Where are the electrons of Ir³³⁺?

Ir³³⁺ (ruthenium-like iridium) has 44 electrons and a fixed nucleus, with H = Σᵢ(−½∇ᵢ² − 77/rᵢ) + W (continuum, nonrelativistic, atomic units), where W sums 1/rᵢⱼ over 946 pairs. Let n count the electrons within R of the nucleus. Bound ⟨n⟩ in an exact ground state, of energy E, for R = 0.026, 0.091, 0.27 and 0.65 bohr.

Bounds are rounded outwards (lower ones down, upper ones up). The gap and percentages come from the printed numbers.

The Hartree–Fock determinant [Kr] 4d⁸ ³F gives E ≤ −16224. So for any number t, a lower bound L on H + tn gives, in the ground state, t⟨n⟩ ≥ L − E ≥ L + 16224. Smearing the 44 electrons to Gaussians of width s lowers their repulsion, and their difference from a screening charge (charges q shaped like exp(−r²/a²)) has a positive Coulomb energy. Dropping that square gives Onsager's inequality W ≥ Σᵢu(rᵢ) − D, with u(r) = maxₛ[Σq erf(r/√(a² + s²))/r − 1/(√(2π)s)] and D = ΣΣqq′/√(π(a² + a′²)). That leaves independent electrons, whose lowest levels we add up. At t = 0, (q, a) = (1.6, 0.019), (6, 0.053), (16.2, 0.14), (19.9, 0.35) gives D ≤ 4104.15 (the unrounded sum of self-energies near 53.8, 271, 748, 451 and cross terms near 192, 207, 102, 733, 381, 965). At a few radii, with one term for each Gaussian and the smeared electron's self-energy last, adding the terms as rounded:

r | best s | u(r) | screened charge 77 − ru
0.01 | 0.013 | 74 + 123 + 130 + 64 − 31 = 360 | 73.4
0.02 | 0.016 | 60 + 117 + 129 + 64 − 25 = 345 | 70.1
0.05 | 0.025 | 31.2 + 92.7 + 123.4 + 63.6 − 16.0 = 294.9 | 62.3
0.1 | 0.039 | 16.0 + 58.1 + 108.5 + 62.1 − 10.2 = 234.5 | 53.6
0.2 | 0.067 | 8.0 + 30.0 + 75.5 + 57.0 − 6.0 = 164.5 | 44.1
0.5 | 0.17 | 3.20 + 12.00 + 32.36 + 37.05 − 2.35 = 82.26 | 35.9
1 | 0.41 | 1.60 + 6.00 + 16.18 + 19.73 − 0.97 = 42.54 | 34.5

Lower bounds on the filled levels of −½∇² − 77/r + u are 1s² −2620.13, 2s² −480.88, 2p⁶ −465.25, 3s² −150.23, 3p⁶ −142.81, 3d¹⁰ −128.75, 4s² −64.67, 4p⁶ −61.36, 4d⁸ −55.28, so E ≥ −12378.08 − 4104.15 ≥ −16483. That gap, 259 or 1.6% of the upper bound's size, gets divided by t, so t can't be small, while a large t distorts the atom.

The term tn is a barrier of radius R for t > 0, which bounds the count from below, and a well for t < 0, which bounds it from above. The screening is refitted each time. The table has the best t tried from a round series, and, if that gives information, a smaller and a larger one.

R | t | L | count
0.026 | 700 | −15169 | ≥ 1.5
0.026 | 1500 | −13863 | ≥ 1.5
0.026 | 3000 | −12149 | ≥ 1.3
0.026 | −500 | −17523 | ≤ 2.6
0.026 | −1000 | −18659 | ≤ 2.5
0.026 | −2000 | −21323 | ≤ 2.6
0.091 | 150 | −15060 | ≥ 7.7
0.091 | 300 | −13817 | ≥ 8.0
0.091 | 700 | −11730 | ≥ 6.4
0.091 | −100 | −17534 | ≤ 13.1
0.091 | −200 | −18684 | ≤ 12.3
0.091 | −500 | −22859 | ≤ 13.3
0.27 | 50 | −15126 | ≥ 21.9
0.27 | 100 | −13896 | ≥ 23.2
0.27 | 200 | −12358 | ≥ 19.3
0.27 | −30 | −17338 | ≤ 37.2
0.27 | −70 | −18620 | ≤ 34.3
0.27 | −150 | −21694 | ≤ 36.5
0.65 | 20 | −15632 | ≥ 29.6
0.65 | 50 | −14544 | ≥ 33.6
0.65 | 100 | −13097 | ≥ 31.2
0.65 | −700 | −47236 | ≤ 44.4 (no information)

For the barrier of height 300 and radius 0.091, (q, a) = (1.8, 0.02), (3.9, 0.059), (17.4, 0.15), (21, 0.39) gives D ≤ 3589.81 and, per electron, the lower bounds 1s² −2364.16, 2s² −347.34, 2p⁶ −296.28, 3s² −126.95, 3d¹⁰ −121.00, 3p⁶ −116.88, 4s² −58.02, 4p⁶ −54.55, 4d⁸ −52.21, so H + tn ≥ −10226.88 − 3589.81 ≥ −13817. Hence ⟨n⟩ ≥ (−13817 + 16224)/300 ≥ 8.0. Keeping the screening of t = 0 would give only 7.8.

For the well of depth 200 and radius 0.091, (q, a) = (1.6, 0.018), (7.2, 0.055), (14.7, 0.12), (20.4, 0.33) gives D ≤ 4572.82 and, per electron, the lower bounds 1s² −2787.21, 2p⁶ −606.31, 2s² −600.04, 3s² −158.72, 3p⁶ −150.18, 3d¹⁰ −148.64, 4s² −66.43, 4p⁶ −62.98, 4d⁸ −60.38, so H + tn ≥ −14111.06 − 4572.82 ≥ −18684. Hence ⟨n⟩ ≤ (−18684 + 16224)/(−200) ≤ 12.3. Keeping the screening of t = 0 would give only 12.5.

Taking the best rows, and that the count lies between 0 and 44:

R | subshells with ⟨r⟩ < R | determinant's count | certified count | enclosed charge 77 − ⟨n⟩
0.026 | 1s | 2.0 | 1.5 to 2.5 | 74.5 to 75.5
0.091 | 1s 2s 2p | 10.0 | 8.0 to 12.3 | 64.7 to 69.0
0.27 | 1s 2s 2p 3s 3p 3d | 27.8 | 23.2 to 34.3 | 42.7 to 53.8
0.65 | 1s 2s 2p 3s 3p 3d 4s 4p 4d | 43.0 | 33.6 to 44.0 | 33.0 to 43.4

The intervals span 50%, 43%, 40% and 24% of the determinant's counts. On average at most 10.4 electrons lie beyond 0.65 bohr.